Relaxation rate of a birth–death process with stimulated and spontaneous emission

A count n = 0, 1, 2, … rises by one at rate b(n) = 0.1n(n − 1) + 3(n + 1) (pairwise autocatalysis + stimulated and spontaneous emission) and falls by one at rate d(n) = 0.5n(n + 5) (recombination with an excess partner). Bound the generator's gap Δ, with no cut-off on n.

Bounds are rounded outwards (lower ones down, upper ones up), and the constant B in Hardy's inequality is rounded up. Percentages come from the printed bounds.

For any observable f, the differences f(n+1) − f(n) decay under a tridiagonal matrix whose row n is −d(n), a(n) = b(n) + d(n+1), −b(n+1). Constants drop out, so its lowest level is Δ. A positive trial vector with successive ratios v(n) gives Chen's Barta-type bound Δ ≥ inf κ(n), κ = a(n) − d(n)/v(n−1) − b(n+1)v(n).
With v = 1, κ = 0.8n, and runs 0, 0.8, 1.6, 2.4, 3.2, 4, …. Its least value is at n = 0, and gives no bound.

From π(n+1)/π(n) = b(n)/d(n+1), the equilibrium π runs 0.214, 0.214, 0.184, 0.141, 0.099, 0.064, 0.039, 0.022, 0.012, 0.0062, 0.0031, …, with median 2. Hardy's inequality gives Δ ≥ 1/(4B), where B is the largest product of a tail's probability and the resistance Σ1/(πb) between it and the median. From the unrounded π, the largest on each side are 0.214223 × 2.33402 for n ≤ 0 and 0.247161 × 1.15574 for n ≥ 4. So Δ ≥ 1/(4 × 0.501) ≥ 0.499.

To force κ ≥ x, take p(n) = b(n+1)v(n) from the pivots p(n) = a(n) − x − b(n)d(n)/p(n−1):
n | b | d | a | p at x = 1.98, rounded down | at 1.99, up
0 | 3 | 0 | 6 | 4.02 | 4.01
1 | 6 | 3 | 13 | 6.542 | 6.522
2 | 9.2 | 7 | 21.2 | 9.375 | 9.336
3 | 12.6 | 12 | 30.6 | 12.49 | 12.42
4 | 16.2 | 18 | 41.2 | 15.87 | 15.74
5 | 20 | 25 | 53 | 19.51 | 19.25
6 | 24 | 33 | 66 | 23.42 | 22.87
7 | 28.2 | 42 | 80.2 | 27.64 | 26.43
8 | 32.6 | 52 | 95.6 | 32.28 | 29.48
9 | 37.2 | 63 | 112.2 | 37.61 | 30.72
10 | 42 | 75 | 130 | 44.26 | 25.48
11 | 47 | 88 | 149 | 53.57 | −15.31
12 | 52.2 | 102 | 169.2 | – | –
As p(11) ≥ b(12), continue with v = 1. Then κ(12 + j) − 1.98 ≥ 0.8j + 7.62 ≥ 0, so Δ ≥ 1.98. The pivot −15.31 shows that a finite block has a level at or below 1.99, so Δ ≤ 1.99.

The same two tests, with x optimized:
pivots kept | tail v | Δ ≥ | Δ ≤ | width over the best upper bound | seconds
3 | 1 | 0.973 | 3.15 | 110% | 0.03
5 | 1 | 1.61 | 2.40 | 40% | 0.02
8 | 1 | 1.939 | 2.062 | 6.2% | 0.03
11 | 1 | 1.9792 | 1.994 | 0.75% | 0.03
14 | 1 | 1.98256 | 1.98376 | 0.061% | 0.02
16 | 1 | 1.98276 | 1.98297 | 0.011% | 0.03
19 | 1 | 1.98279 | 1.98281 | 0.0010% | 0.03

So 1.98279 ≤ Δ ≤ 1.98281, a width of 0.0010% of the upper bound. Hardy reaches 25% of that bound. The test function n has ⟨b⟩/Var n ≈ 10.70/4.444, about 1.21 times that bound (uncertified).